A strict-correlation bound on the ground state of four electrons hopping on 7 sites in a row

A finite lattice model has four spin-½ electrons, at most two per site. The sites are at A 0, B 1, C 2, D 3, E 4, F 5, G 6. The Coulomb pair energy 60/r is rounded to w = 60, 30, 20, 15, 12, 10 at distances r = 1, 2, 3, 4, 5, 6. A pair on one site has w = 90. An attraction −w to each of B and D (−90 on the site itself) gives the rounded site energies v = A −80, B −120, C −120, D −120, E −80, F −45, G −32. With n_i counting the particles on site i, the Hamiltonian is Ĥ = T + Σ v_i n_i + W, where W is the total repulsion and T hops with amplitude −t = −5 along the bonds AB, BC, CD, DE, EF, FG. E₀ is its lowest eigenvalue.

Bounds are rounded outwards (lower ones down, upper ones up). Gaps come from the printed numbers.

The pair energies are
   A  B  C  D  E  F  G
A 90 60 30 20 15 12 10
B    90 60 30 20 15 12
C       90 60 30 20 15
D          90 60 30 20
E             90 60 30
F                90 60
G                   90

Upper bounds. Without hopping, the best configuration (list of occupied sites) is ABDG, with repulsion 60 + 20 + 10 + 30 + 12 + 20 = 152 and site energy −352, so E₀ ≤ −200. A trial vector from diagonalizing 441 states of least |S_z| gives E₀ ≤ −216.77, with ⟨n⟩ = A 0.55, B 1.15, C 0.30, D 0.98, E 0.14, F 0.40, G 0.48. Gaps are relative to the 16.77 that hopping gains.

Lower bounds. For any potential u, Ĥ = (T + Σ (v_i + u_i) n_i) + (W − Σ u_i n_i). The first part describes free fermions, and is at least the sum of its lowest filled levels, which are rounded down here. The second is classical, and is at least its minimum over the 161 configurations.
1. Take u = 0. The filled levels sum to −2·127.35 − 2·120.62 = −495.94. The classical minimum is 130, at ACEG. So E₀ ≥ −365.94 (gap 890%).
2. Take u = −v, which leaves bare hopping. The filled levels sum to −2·9.24 − 2·7.08 = −32.64. The classical minimum is 152 − 352 = −200, at ABDG. So E₀ ≥ −232.64 (gap 95%).
3. Take the mean field of the trial occupations, Σ_{j≠i} w_ij ⟨n_j⟩ + 45⟨n_i⟩, rounded and shifted: u = (41, 54, 84, 45, 51, 21, 0). The filled levels sum to −2·76.21 − 2·67.60 = −287.62. The classical minimum is 130 − 176 = −46, at ACEG. So E₀ ≥ −333.62 (gap 697%).
4. Maximize over u, which is Kohn–Sham theory with the strictly correlated functional, and round: u = (47, 89, 94, 87, 55, 17, 0). The filled levels sum to −2·39.06 − 2·37.10 = −152.32. The classical minimum is 205 − 278 = −73, at ABDE (tied with ABDF, ACDF, ACDG and BCDG). So E₀ ≥ −225.32 (gap 51%).

Before u is rounded, mixtures of the free ground states and of the classical minima share one density, A 0.83, B 0.84, C 0.32, D 1.00, E 0.34, F 0.35, G 0.31 (uncertified; rounding makes them total 3.99). The determinant of the filled levels is itself a trial state, with energy at most −189.4, which is worse than not hopping at all. The gap of 8.55 has two sources: the trial vector lies 5.83 above step 4's sum of levels and 2.72 above its classical minimum. Eight of the vector's likeliest configurations are
configuration | repulsion W | Σu | W − Σu above its minimum | probability
ABDG | 60 + 20 + 10 + 30 + 12 + 20 = 152 | 223 | 2 | 0.163
ABDF | 60 + 20 + 12 + 30 + 15 + 30 = 167 | 240 | 0 | 0.162
BBDG | 90 + 30 + 12 + 30 + 12 + 20 = 194 | 265 | 2 | 0.137
BBDF | 90 + 30 + 15 + 30 + 15 + 30 = 210 | 282 | 1 | 0.118
BCDG | 60 + 30 + 12 + 60 + 15 + 20 = 197 | 270 | 0 | 0.076
ACDG | 30 + 20 + 10 + 60 + 15 + 20 = 155 | 228 | 0 | 0.068
ABDE | 60 + 20 + 15 + 30 + 20 + 60 = 205 | 278 | 0 | 0.055
ACDF | 30 + 20 + 12 + 60 + 20 + 30 = 172 | 245 | 0 | 0.051

Changing the hopping, with u optimized anew and each gap relative to that hopping's gain:
t | E₀ ≥, with u = 0 | E₀ ≥, best u | E₀ ≤ | gap
1 | −353.0 | −203.32 | −201.53 | 117%
3 | −359.2 | −213.79 | −208.32 | 66%
5 | −366.0 | −225.32 | −216.77 | 51%
10 | −385.0 | −255.47 | −241.50 | 34%
30 | −481.2 | −382.02 | −357.95 | 15%
100 | −899.8 | −831.64 | −801.00 | 5.1%